Pairing of 10 active neutrons in the orbits above ⁹⁰Zr: quasi-spin bounds

Above a frozen core, the model keeps five levels (d5/2, s1/2, d3/2, g7/2, h11/2) at ε = 0, 1.2, 2, 2.2, 2.9 MeV, with room for 3, 1, 2, 4, 6 time-reversed pairs. Of the 10 neutrons, one in d3/2 and one in g7/2 stay unpaired (seniority 2), and their fixed energy 4.2 is left out. With p_j pairs in level j, and S₊ = Σ S_j₊ creating a pair in any state,
H = 2.4 p₂ + 4 p₃ + 4.4 p₄ + 5.8 p₅ − G S₊S₋, G = 0.3 MeV.
Bound the lowest energy E in this sector.

Bounds are rounded outwards (lower ones down, upper ones up), and the terms that go into them to the safe side. Gaps come from the printed numbers, unless stated otherwise.

Blocking leaves Ω = 3, 1, 1, 3, 6 places for 4 pairs. The levels are quasi-spins 3/2, 1/2, 1/2, 3/2, 3, with S_j₊S_j₋ = p_j(Ω_j − p_j + 1). The Fermi sea p = (3, 1, 0, 0, 0) gives E ≤ 2.4 − 0.3·(3·1 + 1·1) = 1.2. The total quasi-spin is ≤ 7, so its Casimir gives S₊S₋ ≤ 4·11 = 44 and E ≥ 2.4 − 0.3·44 = −10.8. The state φ that attains 44 fills each level to 2/7, and has energy (2/7)·54.4 − 13.2 ≤ 2.35.

Schur complement. The state φ draws 4 of 14 places without replacement, so its energy variance is (4·10/13)·[281.68/14 − (54.4/14)²] ≤ 15.45. Orthogonal to φ the quasi-spin is ≤ 6, so S₊S₋ ≤ 3·10 and H ≥ 2.4 − 0.3·30 = −6.6. With φ's energy rounded down, the lower root of (2.342 − E)(−6.6 − E) = 15.45 gives E ≥ −8.09.

Pair vibrations (RPA). Close the lowest level, with three pairs and energy 0. Let b = S_j₋/√Ω_j above and S_j₊/√Ω_j below. Then b†b is at most the number of excitations and [b, b†] ≤ 1, so Bogoliubov's sum of squares for true bosons, if stable, still bounds H from below. Give the bosons the coupling 0.16, and bound the other 0.14 of G by the Casimir. The modes solve
3/z + 1/(2.4 − z) + 1/(4 − z) + 3/(4.4 − z) + 6/(5.8 − z) = 1/0.16.
At z = 1.723 the left side is at most 1.74115 + 1.47711 + 0.43918 + 1.12066 + 1.47168 < 1/0.16, so this chemical potential is stable, and the root below that is ≤ 0.965. Its shift from the closed level gives the zero-point energy, and the extra pair counts at the chemical potential, so E ≥ 0 + 1.723 − (0.965 − 0) − 0.14·44 ≥ −5.41.

Two-level pieces. Write H as a sum of four pieces, each with one step of the spectrum and a share of G, so that E is at least the sum of their minima. With q pairs above level k, a piece is tridiagonal in q, for two quasi-spins that Perron–Frobenius makes maximal.
k | piece | quasi-spins | q | lowest ≥
1 | 2.4 q − 0.129 S₊S₋ | 3/2, 11/2 | 1 to 4 | −0.168
2 | 1.6 q − 0.102 S₊S₋ | 2, 5 | 0 to 4 | −1.264
3 | 0.4 q − 0.024 S₊S₋ | 5/2, 9/2 | 0 to 4 | −0.397
4 | 1.4 q − 0.045 S₊S₋ | 4, 3 | 0 to 4 | −1.091
Piece 1 has diagonal (0.594, 1.704, 3.33, 5.472) and off-diagonal −0.129·(√60, √108, √96). Shifted by 0.168, its pivots are 0.762, 0.562, 0.298, 0.28 > 0.
Piece 2 has diagonal (−0.408, −0.032, 0.752, 1.944, 3.544) and off-diagonal −0.102·(√40, √108, 12, √112). Shifted by 1.264, its pivots are 0.856, 0.746, 0.509, 0.267, 0.45 > 0.
Piece 3 has diagonal (−0.192, −0.032, 0.224, 0.576, 1.024) and off-diagonal −0.024·(√72, 12, √168, √120). Shifted by 0.397, its pivots are 0.205, 0.163, 0.111, 0.103, 0.75 > 0.
Summing all four, E ≥ −2.92.

Barta. No off-diagonal element of H is positive, so E is at least the least local energy Hψ/ψ of any ψ > 0. With the amplitude Π x_j^p_j on each placement of the 4 pairs, Hψ/ψ = Σ 2ε_j p_j − G[4 + (Σ p_j/x_j)(Σ (Ω_j − p_j) x_j)]. For x = 1, 0.679, 0.374, 0.333, 0.27, the five lowest of the 39 fillings p and the highest are
(0, 0, 0, 0, 4): 23.2 − 0.3·(4 + 14.815·5.592) ≥ −2.86
(3, 1, 0, 0, 0): 2.4 − 0.3·(4 + 4.473·2.993) ≥ −2.82
(3, 0, 1, 0, 0): 4 − 0.3·(4 + 5.674·3.298) ≥ −2.82
(3, 0, 0, 1, 0): 4.4 − 0.3·(4 + 6.004·3.339) ≥ −2.82
(0, 0, 0, 1, 3): 21.8 − 0.3·(4 + 14.115·5.529) ≥ −2.82
(1, 1, 0, 0, 2): 14 − 0.3·(4 + 9.8802·4.453) ≥ −0.40
So E ≥ −2.86.

The projected BCS state (S₁₊ + 0.5 S₂₊ + 0.3 S₃₊ + 0.27 S₄₊ + 0.2 S₅₊)⁴|blocked⟩/4! has a squared norm of about 1.78, the t⁴ coefficient of (1 + t)³ (1 + 0.25 t) (1 + 0.09 t) (1 + 0.0729 t)³ (1 + 0.04 t)⁶. It has ⟨p⟩ ≈ 2.35, 0.432, 0.192, 0.476, 0.546 and, from unrounded values, Σ 2ε_j⟨p_j⟩ ≤ 7.0677 and ⟨S₊S₋⟩ ≥ 29.6406, so E ≤ 7.0677 − 0.3·29.6406 ≤ −1.824. Barta's least and greatest local energies Hψ/ψ for a converged ψ > 0 (39 components, 20 ms) give −1.851 ≤ E ≤ −1.850, with ⟨p⟩ ≈ 2.35, 0.430, 0.189, 0.474, 0.554. That upper bound is a gain of 3.05 MeV on the sea, of which this projected state misses 0.85%.

The column G = 0.3 gives the gap from each lower bound above to −1.850, as a share of that gain. The other two use their own gains, and retuned, unrounded bounds.
method | G = 0.075 | G = 0.3 | G = 1.2 | time
Casimir | 4020% | 293% | 34% | <1 ms
Schur | 4178% | 205% | 4.3% | <1 ms
bosons | 10% | 117% | 19% | 0.1 s
two-level pieces | 279% | 35% | 0.90% | 50 ms
Barta | 203% | 33% | 0.86% | 30 ms